First hole band in a continuum model of twisted bilayer MoS₂ at 2°

Take a moiré period of 9.1 nm and a mass of 0.55 mₑ, rounded so that a wave p = (h, j), in reciprocal vectors 60° apart, costs 44|p|² = 44(h² + hj + j²) meV. Summing over g = (1, 0), (−1, 1), (0, −1), and with illustrative couplings, one valley's holes see −42 Σ cos(g·r + 75°) in layer 1 and −42 Σ cos(g·r − 75°) in layer 2. Tunnelling out of layer 2 multiplies by −24 Σ exp(iq·r), over q = (−1/3, −1/3), (2/3, −1/3), (−1/3, 2/3). Bloch vector k has p = k + G + K in layer 1 and k + G − K in layer 2, with K = (1/3, 1/3). G is any reciprocal vector. With bands E₁(k) ≤ E₂(k) ≤ …, bound the first one's width W and the gap Δ = min E₂ − max E₁, and test whether the band is topological.

Bounds not marked as approximate are rounded outwards (lower ones down, upper ones up), scaled squared distances up and margins down. Percentages and bounds on W and Δ come from the printed numbers.

The potential is at least −89.1 and the tunnelling at most 72 in norm, so H ≥ 44|p|² − 161.1. Using that on the waves beyond a cutoff, in the Schur complement, gives a lower matrix to set against Ritz's. At Γ and ±K, combine each wave with its turns by 120°, which takes (1, 0) to (−1, 1), and by 240°, weighted by 1, ωᵐ and ω²ᵐ, with ω = exp(2πi/3). H conserves this rotation index m, and the waves with |p|² ≤ 1/3 give these small matrices:

k | m | layer: diagonal entry | size of coupling | lowest level ≤ | with more waves
Γ | 0 | 1: 44/3 − 42 cos 75° ≈ 3.80; 2: 44/3 − 42 cos 75° ≈ 3.80 | 48 | −44.20 | [−59.62, −59.61]
Γ | 1 | 1: 44/3 − 42 cos 195° ≈ 55.24; 2: 44/3 − 42 cos 195° ≈ 55.24 | 24 | 31.24 | [−24.83, −24.82]
Γ | 2 | 1: 44/3 − 42 cos 315° ≈ −15.03; 2: 44/3 − 42 cos 315° ≈ −15.03 | 24 | −39.03 | [−45.20, −45.19]
K | 0 | 1: 44/3 − 42 cos 75° ≈ 3.80; 2: 0 | 24√3 | −39.71 | [−61.99, −61.98]
K | 1 | 1: 44/3 − 42 cos 315° ≈ −15.03 | – | −15.03 | [−40.05, −40.04]
K | 2 | 1: 44/3 − 42 cos 195° ≈ 55.24 | – | 55.24 | [−21.96, −21.95]

Inversion with the layers swapped gives −K the levels of K, with the same m. In the whole zone |k| ≤ 1/√3, and one lower matrix serves for all levels below −38 if the omitted waves lie higher:

waves | omitted waves at least | upper − lower for E₁ and E₂ at the corners
24 | 44(√(13/3) − 1/√3)² − 161.1 ≈ −62 | no bound
42 | 44(√(19/3) − 1/√3)² − 161.1 ≈ 4 | up to about 1.6
72 | 44(√(31/3) − 1/√3)² − 161.1 ≈ 145 | up to about 0.014
108 | 44(√(49/3) − 1/√3)² − 161.1 ≈ 367 | up to about 8.4×10⁻⁵

The symmetry k → −k, the rotations and a mirror with complex conjugation leave 1/12 of the zone, a triangle with corners Γ = (0, 0), M = (1/2, 0) and K = (1/3, 1/3). Cut it into cells, and let μ ≤ E₁ be the lower matrix's least eigenvalue. For any point c, μ − 44|k − c|² is concave in k, so its least value at the corners bounds the whole cell. With rounded entries, four triangles give E₁ ≥ −62.85:

corners | μ there | c | 44 × squared distance to c | least difference
Γ, (1/4, 0), (1/6, 1/6) | −59.62, −60.84, −61.09 | (0.13, 0.11) | 1.91, 0.59, 0.30 | −61.53
(1/6, 1/6), (1/3, 1/12), K | −61.09, −61.56, −61.99 | (0.29, 0.25) | 1.43, 0.99, 0.55 | −62.55
(1/4, 0), M, (1/6, 1/6) | −60.84, −61.78, −61.09 | (0.36, 0.07) | 1.09, 0.65, 1.24 | −62.43
(1/3, 1/12), M, K | −61.56, −61.78, −61.99 | (0.41, 0.18) | 1.00, 1.07, 0.78 | −62.85

From above, freeze each cell's lowest state at its centre. Its energy is convex in k, so the corners prove E₁ ≤ −58.57:

corners | frozen state's energy there
Γ, (1/4, 0), (1/12, 1/12) | −58.57, −59.99, −59.97
(1/12, 1/12), (1/4, 0), (1/6, 1/6) | −59.79, −60.43, −60.76
(1/6, 1/6), M, K | −60.16, −60.55, −60.93
(1/4, 0), M, (1/6, 1/6) | −60.48, −60.81, −60.30

E₂ is bounded from below like E₁, after adding to the lower matrix a large multiple of the projector on the centre's lowest state, which has rank one. Conversely, E₁ ≤ −61.98027 at K, E₁ ≥ −59.61857 at Γ and E₂ ≤ −45.19038 at Γ, so Δ ≤ 14.42819 and W ≥ 2.36170. The slack is the distance to that, as a share of it. Now bisect the worst cell repeatedly, each half keeping its parent's bound if that is better. Here the corner values and distances aren't rounded.

triangles, at most | min E₁ ≥ | max E₁ ≤ | min E₂ ≥ | W ≤ | slack | time
4 | −62.80 | −58.57 | −45.76 | 4.23 | 79% | 0.3 s
16 | −62.022 | −59.618 | −45.191 | 2.404 | 1.8% | 1.3 s
64 | −61.98029 | −59.61827 | −45.19056 | 2.36202 | 0.014% | 2.8 s

So 2.36170 ≤ W ≤ 2.36202 and 14.42771 ≤ Δ ≤ 14.42819 meV. The band is isolated, with Δ/W ≥ 6.1, and has m = 0, 0 and 0 at Γ, K and −K. Up to sign, their sum is the Chern number modulo 3, so that is a multiple of 3, perhaps zero.

As the bias (half of which is added to layer 1, and half taken from the last layer) varies from its 0 meV, these are the lowest state's m and the least margin by which it lies below the next:

bias | Γ | K | −K
0 | 0, by 14 | 0, by 21 | 0, by 21
5 | 0, by 14 | 0, by 24 | 0, by 19
15 | 0, by 12 | 0, by 27 | 0, by 15
40 | 0, by 4.8 | 0, by 23 | 0, by 6.2
80 | 2, by 4.3 | 0, by 24 | 1, by 3.6

So bands 1 and 2 touch at Γ and −K between 40 and 80.